Density-matrix bounds for sulfur difluoride (SF₂) as F1–S–F2 bends, (14e, 9o)

The model geometry is C2v, with these bond lengths in Å: each S–F 1.61. Angle: F1–S–F2 99°. From there the angle F1–S–F2 is set to θ = 75°, 90°, 105°, 120°, 135°, 150°, 165° and 180°. At each point H is the Coulomb Hamiltonian of 14 electrons in the 9 natural orbitals of a ¹A₁ CASSCF/cc-pVDZ solution, with 10 inner orbitals (6 a₁, 1 b₁, 3 b₂) kept full. This finite model is defined by its integrals in double precision, and its lower bounds say nothing about the continuum.

Orbitals at 105° (C2v labels; main atomic weights):
1 (b₁): π(S–F); F 2p 91%, S 3p 8%
2 (a₂): nonbonding π; F 2p 100%
3 (b₁): S 3pπ
4 (b₂): mixed; F 2p 94%
5 (a₁): nonbonding; F 2p 85%, S 3s 12%
6 (a₁): σ(S–F); F 2p 65%, S 3p 32%
7 (b₂): σ(S–F); F 2p 80%, S 3p 17%
8 (a₁): σ*(S–F); S 3p 50%, F 2p 27%
9 (b₂): σ*(S–F); S 3p 62%, F 2p 20%, non-valence 13%

E(θ) is H's lowest singlet eigenvalue, in millihartree (mEh) from −596.328 hartree. The correlation energy will mean its depth below the restricted Hartree–Fock solution of H that is reached from Φ, the closed-shell determinant of these orbitals with most weight in that state. How do the lower bounds hold up along this path, and do MP2 or coupled cluster fall below them?

Energy bounds are rounded outwards (lower ones down, upper ones up), and MP2, CCSD and CCSD(T) energies towards E. The bounds' gaps, and the percentages that follow, come from the printed numbers.

⟨H⟩ is linear in the one- and two-electron density matrices (the moments), so its minimum under conditions that every state obeys is a lower bound, here certified in interval arithmetic. The minimizing moments are called the optimum. With annihilators a, occupations n = a†a and their total N, ⟨B†B⟩ ≥ 0 for any linear combination B of monomials aa (D), a†a† (Q) or a†a (G). For aaa (T1) or a†aa (T2), the three-electron terms cancel in ⟨B†B + BB†⟩ ≥ 0. The moments are spin-invariant, and obey the sum rules ⟨X(N − 14)⟩ = ⟨XS_z⟩ = 0 for X = 1 or a†a.

Full CI gives the trial state Ψ (¹A₁), which is numerically exact, so the gaps below are the lower bounds' own slack.
θ | natural occupations | weight of Φ | correlation energy | E ≤
75° | 2.00 2.00 2.00 2.00 2.00 1.97 1.97 0.04 0.04 | 0.96 | 61.6 | −27.996
90° | 2.00 2.00 2.00 2.00 2.00 1.97 1.97 0.04 0.03 | 0.96 | 61.6 | −62.508
105° | 2.00 2.00 2.00 2.00 2.00 1.97 1.97 0.04 0.03 | 0.96 | 63.0 | −64.445
120° | 2.00 2.00 2.00 1.99 1.99 1.97 1.97 0.05 0.03 | 0.96 | 65.5 | −49.367
135° | 2.00 2.00 2.00 1.99 1.99 1.96 1.96 0.06 0.04 | 0.96 | 68.9 | −23.777
150° | 2.00 2.00 2.00 1.99 1.99 1.96 1.96 0.06 0.04 | 0.95 | 72.4 | 7.366
165° | 2.00 2.00 1.99 1.99 1.98 1.96 1.96 0.07 0.04 | 0.94 | 74.9 | 37.024
180° | 2.00 2.00 1.99 1.99 1.98 1.96 1.96 0.08 0.05 | 0.94 | 75.5 | 51.003

Lower bounds, with each gap as a share of the correlation energy:
θ | DQ | DQG | DQG+T1 | DQG+T1+T2
75° | −84.3 (91%) | −29.157 (1.9%) | −28.892 (1.5%) | −28.029 (0.054%)
90° | −126.1 (103%) | −63.710 (2.0%) | −63.469 (1.6%) | −62.546 (0.062%)
105° | −135.1 (112%) | −65.798 (2.1%) | −65.547 (1.7%) | −64.487 (0.067%)
120° | −126.8 (118%) | −50.973 (2.5%) | −50.677 (2.0%) | −49.414 (0.072%)
135° | −111.2 (127%) | −25.757 (2.9%) | −25.385 (2.3%) | −23.832 (0.080%)
150° | −97.0 (144%) | 4.89 (3.4%) | 5.34 (2.8%) | 7.296 (0.097%)
165° | −92.2 (173%) | 33.99 (4.1%) | 34.52 (3.3%) | 36.926 (0.13%)
180° | −93.3 (191%) | 47.69 (4.4%) | 48.27 (3.6%) | 50.879 (0.16%)
mean seconds | 0.2 | 0.4 | 1.0 | 7.6

Next is the DQG optimum, uncertified. An eigenvalue is the least value of a condition's mean square over B with coefficients of norm 1 (– if above −10⁻⁵).
θ | DQG gap | largest difference from Ψ's occupations | T1 eigenvalue | T2 eigenvalue | gap closed by T1
75° | 1.161 | 0.0022 | −0.00095 | −0.0017 | 23%
90° | 1.202 | 0.0017 | −0.00081 | −0.0014 | 20%
105° | 1.353 | 0.0021 | −0.00089 | −0.0016 | 19%
120° | 1.606 | 0.0030 | −0.0011 | −0.0020 | 18%
135° | 1.980 | 0.0044 | −0.0015 | −0.0026 | 19%
150° | 2.476 | 0.0061 | −0.0020 | −0.0032 | 18%
165° | 3.034 | 0.0076 | −0.0028 | −0.0039 | 17%
180° | 3.313 | 0.0078 | −0.0042 | −0.0059 | 18%

At 105°, Ψ has the leading weights |222222200⟩ 0.964, |222221111⟩ 0.013, |222222020⟩ 0.0050 (digits are occupations of that point's natural orbitals, in order). The DQG optimum violates T2, for example on orbitals 6, 7 [σ(S–F)] and 8, 9 [σ*(S–F)]. Take B₁ = a†₆↓a₈↑a₇↑, B₂ = a†₇↓a₈↑a₆↑, B₃ = a†₆↓a₉↑a₆↑ and B₄ = a†₈↓a₉↑a₈↑ (braces are anticommutators).
rounded mean of | Ψ | DQG
{B₁†, B₁} = (1−n₆↓)n₇↑n₈↑ + n₆↓(1−n₇↑)(1−n₈↑) = n₆↓ − n₆↓n₇↑ − n₆↓n₈↑ + n₇↑n₈↑ | 0.00812 | 0.01057
{B₂†, B₂} = n₆↑(1−n₇↓)n₈↑ + (1−n₆↑)n₇↓(1−n₈↑) | 0.00828 | 0.00688
{B₃†, B₃} = n₆↑(1−n₆↓)n₉↑ + (1−n₆↑)n₆↓(1−n₉↑) | 0.00690 | 0.00594
{B₄†, B₄} = n₈↑(1−n₈↓)n₉↑ + (1−n₈↑)n₈↓(1−n₉↑) | 0.00312 | 0.00298
{B₁†, B₂} = −[n₈↑ + (1−n₈↑)]a†₇↑a†₇↓a₆↓a₆↑ = −a†₇↑a†₇↓a₆↓a₆↑ | −0.00722 | −0.00766
{B₁†, B₃} = [(1−n₆↓) + n₆↓]a†₇↑a†₈↑a₉↑a₆↑ = a†₇↑a†₈↑a₉↑a₆↑ | 0.00675 | 0.00743
{B₁†, B₄} = −[n₈↑ + (1−n₈↑)]a†₇↑a†₈↓a₉↑a₆↓ = −a†₇↑a†₈↓a₉↑a₆↓ | −0.00029 | 0.00073
{B₂†, B₃} = −[n₆↑ + (1−n₆↑)]a†₆↓a†₈↑a₉↑a₇↓ = −a†₆↓a†₈↑a₉↑a₇↓ | −0.00569 | −0.00418
{B₂†, B₄} = −[n₈↑ + (1−n₈↑)]a†₆↑a†₈↓a₉↑a₇↓ = −a†₆↑a†₈↓a₉↑a₇↓ | −0.00175 | −0.00258
{B₃†, B₄} = [n₉↑ + (1−n₉↑)]a†₆↑a†₈↓a₈↑a₆↓ = a†₆↑a†₈↓a₈↑a₆↓ | −0.00030 | 0.00036
For B = 2B₁ + 2B₂ − B₃ + B₄, the last column gives ⟨B†B + BB†⟩ = 4×0.01057 + 4×0.00688 + 0.00594 + 0.00298 − 8×0.00766 − 4×0.00743 + 4×0.00073 + 4×0.00418 − 4×0.00258 − 2×0.00036 = −0.00368, against 0.00606 in Ψ. Alone, this 4×4 block gives E ≥ −65.765, closing 2.4% of the gap.

That optimum also violates T1, for example on orbitals 5 [nonbonding], 6, 7 [σ(S–F)] and 8, 9 [σ*(S–F)]. Take B₁ = a₇↑a₆↓a₅↑, B₂ = a₇↓a₆↑a₅↑, B₃ = a₉↑a₈↓a₅↑ and B₄ = a₉↓a₈↑a₅↑.
rounded mean of | Ψ | DQG
{B₁†, B₁} = n₅↑n₆↓n₇↑ + (1−n₅↑)(1−n₆↓)(1−n₇↑) = 1 − n₅↑ − n₆↓ − n₇↑ + n₅↑n₆↓ + n₅↑n₇↑ + n₆↓n₇↑ | 0.97423 | 0.97324
{B₂†, B₂} = n₅↑n₆↑n₇↓ + (1−n₅↑)(1−n₆↑)(1−n₇↓) | 0.97332 | 0.97246
{B₃†, B₃} = n₅↑n₈↓n₉↑ + (1−n₅↑)(1−n₈↓)(1−n₉↑) | 0.00741 | 0.00727
{B₄†, B₄} = n₅↑n₈↑n₉↓ + (1−n₅↑)(1−n₈↑)(1−n₉↓) | 0.00755 | 0.00711
{B₁†, B₂} = [n₅↑ + (1−n₅↑)]a†₆↓a†₇↑a₇↓a₆↑ = a†₆↓a†₇↑a₇↓a₆↑ | −0.00626 | −0.00600
{B₁†, B₃} = [n₅↑ + (1−n₅↑)]a†₆↓a†₇↑a₉↑a₈↓ = a†₆↓a†₇↑a₉↑a₈↓ | 0.05222 | 0.04853
{B₁†, B₄} = [n₅↑ + (1−n₅↑)]a†₆↓a†₇↑a₉↓a₈↑ = a†₆↓a†₇↑a₉↓a₈↑ | −0.05847 | −0.06103
{B₂†, B₃} = [n₅↑ + (1−n₅↑)]a†₆↑a†₇↓a₉↑a₈↓ = a†₆↑a†₇↓a₉↑a₈↓ | −0.05847 | −0.06103
{B₂†, B₄} = [n₅↑ + (1−n₅↑)]a†₆↑a†₇↓a₉↓a₈↑ = a†₆↑a†₇↓a₉↓a₈↑ | 0.05222 | 0.04853
{B₃†, B₄} = [n₅↑ + (1−n₅↑)]a†₈↓a†₉↑a₉↓a₈↑ = a†₈↓a†₉↑a₉↓a₈↑ | −0.00556 | −0.00482
For B = B₁ − B₂ − 8B₃ + 9B₄, the last column gives ⟨B†B + BB†⟩ = 0.97324 + 0.97246 + 64×0.00727 + 81×0.00711 + 2×0.00600 − 16×0.04853 − 18×0.06103 − 16×0.06103 − 18×0.04853 + 144×0.00482 = −0.03207, against 0.08304 in Ψ. Alone, this 4×4 block gives E ≥ −65.786, closing 0.9% of the gap.

At 180°, where the DQG gap is largest in mEh, Ψ has the leading weights |222222200⟩ 0.942, |222221111⟩ 0.018, |222222020⟩ 0.0085. The DQG optimum violates T2, for example on orbitals 3 [π*(S–F)] and 6, 9 [σ*(S–F)]. Take B₁ = a†₆↓a₉↑a₃↓ and B₂ = a†₃↑a₉↑a₆↑.
rounded mean of | Ψ | DQG
{B₁†, B₁} = n₃↓(1−n₆↓)n₉↑ + (1−n₃↓)n₆↓(1−n₉↑) = n₆↓ − n₃↓n₆↓ + n₃↓n₉↑ − n₆↓n₉↑ | 0.0101 | 0.0140
{B₂†, B₂} = (1−n₃↑)n₆↑n₉↑ + n₃↑(1−n₆↑)(1−n₉↑) | 0.0022 | 0.0001
{B₁†, B₂} = [n₉↑ + (1−n₉↑)]a†₃↑a†₃↓a₆↓a₆↑ = a†₃↑a†₃↓a₆↓a₆↑ | 0.0036 | 0.0061
In the last column the cross term's size exceeds the Cauchy–Schwarz limit √(0.0140×0.0001) = 0.0012. For B = B₁ − 2B₂, ⟨B†B + BB†⟩ = 0.0140 + 4×0.0001 − 4×0.0061 = −0.0100, against 0.0045 in Ψ. Alone, this 2×2 block gives E ≥ 47.92, closing 6.9% of the gap.

That optimum also violates T1, for example on orbitals 4 [σ(S–F)] and 6, 9 [σ*(S–F)]. Take B₁ = a₆↑a₄↓a₄↑ and B₂ = a₉↓a₉↑a₆↑.
rounded mean of | Ψ | DQG
{B₁†, B₁} = n₄↑n₄↓n₆↑ + (1−n₄↑)(1−n₄↓)(1−n₆↑) = 1 − n₄↑ − n₄↓ − n₆↑ + n₄↑n₄↓ + n₄↑n₆↑ + n₄↓n₆↑ | 0.9723 | 0.9745
{B₂†, B₂} = n₆↑n₉↑n₉↓ + (1−n₆↑)(1−n₉↑)(1−n₉↓) | 0.0047 | 0.0027
{B₁†, B₂} = [n₆↑ + (1−n₆↑)]a†₄↑a†₄↓a₉↓a₉↑ = a†₄↑a†₄↓a₉↓a₉↑ | −0.0428 | −0.0595
In the last column the cross term's size exceeds the Cauchy–Schwarz limit √(0.9745×0.0027) = 0.0513. For B = B₁ + 13B₂, ⟨B†B + BB†⟩ = 0.9745 + 169×0.0027 − 26×0.0595 = −0.1162, against 0.6538 in Ψ. Alone, this 2×2 block gives E ≥ 47.71, closing 0.6% of the gap.

MP2, CCSD (iterated from the CISD amplitudes) and CCSD(T) are floating-point values for the same H, on the restricted Hartree–Fock solution that Φ relaxes to.
θ | HOMO–LUMO gap (hartree) | MP2 | CCSD | CCSD(T)
75° | 0.77 | −9.9 | −27.19 | −27.78
90° | 0.83 | −45.6 | −61.44 | −62.25
105° | 0.74 | −47.8 | −63.11 | −64.14
120° | 0.66 | −32.3 | −47.71 | −49.01
135° | 0.58 | −6.1 | −21.6 | −23.34
150° | 0.51 | 25.0 | 10.5 | 7.93
165° | 0.46 | 52.7 | 42.3 | 37.70
180° | 0.44 | 63.5 | 58.8 | 51.53
All the values shown lie above the upper bounds, and so above E.

One point's lower bound and another's upper bound enclose E(180°) − E(105°), which the trial energies put at 115.448.
conditions | at least | at most | width over that
DQG | 47.69 − (−64.445) = 112.135 | 51.003 − (−65.798) = 116.801 | 4.0%
DQG+T1 | 48.27 − (−64.445) = 112.715 | 51.003 − (−65.547) = 116.55 | 3.3%
DQG+T1+T2 | 50.879 − (−64.445) = 115.324 | 51.003 − (−64.487) = 115.49 | 0.14%
DQG proves that 105° is the lowest of these points in this orbital space, whereas DQ cannot rule out 75°, 90°, 120°, 135°, 150°, 165° or 180°.